Rotational levels of ²⁰⁹Bi¹⁹F up to J = 80

For the ³Σ⁻ state of ²⁰⁹Bi¹⁹F, with electron spin ignored, let ρ = r/(2.041 Å) > 0 be the scaled bond length and z = 1 − 1/ρ. At rotational quantum number J, in cm⁻¹,

H_J = 0.2324(−d²/dρ² + J(J + 1)/ρ²) + V, V = 315300z² − 417000z³ − 137000z⁴ − 499000z⁵ + 11000000z⁶.

The constant B = 0.2324 belongs to the reduced mass 17.415 u. V was fitted to B3LYP/def2-TZVPP energies from 1.83 to 2.38 Å (rms error 1 cm⁻¹ about its unrounded minimum) and made to keep a single well outside that range; the rounded numbers define H_J.

Bound the lowest eigenvalue E(J) for J ≤ 80, and the rotational constant B₀ = 0.2324⟨1/ρ²⟩ of the J = 0 state. All claims are about this model, not about experiment.

Bounds, including the coefficients of linear ones, the range of B₀'s percentage change and any figure marked "at least", are rounded outwards (lower ones down, upper ones up). Gaps and percentages come from the printed numbers.

By Sturm's theorem V ≥ 237370(z − 0.0003)² − 0.09 for all z < 1. The right side is Kratzer's potential, 237370/ρ² − 474597.6/ρ + 237227.5. Its 1/ρ² term joins the centrifugal one, leaving a Coulomb problem at any J. With g = 237370/0.2324 = 1021385.54 and n = ½ + √(g + (J + ½)²),

E(J) ≥ 237370·0.9997²·(1 − g/n²) − 0.09.

At J = 0, n = 1011.136330 and E ≥ 234.5; at J = 80, n = 1014.337163 and E ≥ 1727.8. The curve 236000z², also under V and with its own g = 1015490.53, gives a lower bound β on the next level when n is raised by 1.

Trial functions ρ^p exp(−bρ) have rational moments. For J = 0 take p = 1162 and b = 1160, so that (2324 − k)⟨zᵏ⁺¹⟩ = (4 − 2k)⟨zᵏ⟩ + k⟨zᵏ⁻¹⟩ and ⟨z⟩ = 0.00172, ⟨z²⟩ = 0.000431960, ⟨z³⟩ = 1.48×10⁻⁶, ⟨z⁴⟩ = 5.57×10⁻⁷, ⟨z⁵⟩ = 1.60×10⁻⁹ and ⟨z⁶⟩ = 1.20×10⁻⁹. The kinetic energy is 0.2324·1160²/2323 = 134.618 and ⟨V⟩ = 136.197 − 0.618 − 0.076 − 0.001 + 0.013. The sum ε, rounded up below, is an upper bound, and with the variance σ² Temple's lower bound is ε − σ²/(β − ε).

J | Kratzer's bound | p | b | ε | σ² | β | Temple's bound
0 | 234.5 | 1162 | 1160 | 270.14 | 84.8 | 701 | 269.93
20 | 331.8 | 1162.36 | 1160 | 367.42 | 84.2 | 798.2 | 367.22
40 | 614.2 | 1161.4 | 1158 | 649.67 | 83.8 | 1079.8 | 649.46
60 | 1080.3 | 1159.1 | 1154 | 1115.87 | 83.8 | 1544.8 | 1115.67
80 | 1727.8 | 1154.5 | 1147 | 1764.36 | 84.3 | 2190.8 | 1764.15

At J = 80 the gap between the bounds, relative to the rotational energy 1494, is 2.4% with Kratzer's curve (200 ms) and 0.014% with Temple's (70 ms, given β). Mixing in the powers ρ^(p−2) to ρ^(p+2) gives [1764.29954, 1764.29966], or 8.0×10⁻⁶% (4 ms, given β, p and b), and with ρ^(p−4) to ρ^(p+4) the gap is 6.7×10⁻⁸% (7 ms). Those nine functions give 270.080906 ≤ E(0) ≤ 270.080907, 367.365942 ≤ E(20) ≤ 367.365943, 649.612292 ≤ E(40) ≤ 649.612293, 1115.813493 ≤ E(60) ≤ 1115.813494 and 1764.299639 ≤ E(80) ≤ 1764.299640.

H_J is linear in λ = J(J + 1), so E is a minimum of linear functions and concave in λ. It lies above the chord from λ = 0 to 6480, and below the line given by the J = 0 trial function, whose ⟨1/ρ²⟩ is 2320²/(2324·2323). For all 81 values of J at once,

270.08 + 0.230589λ ≤ E(J) ≤ 270.14 + 0.231701λ.

At J = 40 (λ = 1640) this reads 648.24596 ≤ E ≤ 650.12964. The chord loses 1.4 there, against 35 for Kratzer's curve.

B₀ is the slope at λ = 0, so it lies between the slopes of the chords on either side. The operator is just as well defined for the unphysical λ = ±¼. Thirteen functions give E ≥ 270.022980372 at λ = −¼, E ≤ 270.080906164 at 0 and E ≥ 270.138831932 at ¼, so 0.231703072 ≤ B₀ ≤ 0.231703168. Zero-point motion thus changes the rotational constant of ²⁰⁹Bi¹⁹F by −0.2999% to −0.2998%. Dunham's first-order estimate, with ω = 2√(0.2324·315300) and a₁ = −417000/315300 − 2, is B + 3B²(1 + a₁)/ω = 0.23170490, too high by at least 1.7×10⁻⁶.

Concavity also makes the rigid rotor E(0) + B₀λ an upper bound. Its certified excess, beside the usual centrifugal estimate (0.2324²/315300)λ², is:

J | excess | estimate
20 | [0.030253, 0.030296] | 0.0302167
40 | [0.46165, 0.46182] | 0.460719
60 | [2.30065, 2.30101] | 2.29462
80 | [7.21717, 7.21780] | 7.1928

At J = 80 the estimate is too low by at least 0.024.

Gaps and ratios use the printed bounds unless stated. Intermediate decimals and uncertified values are each rounded from full precision.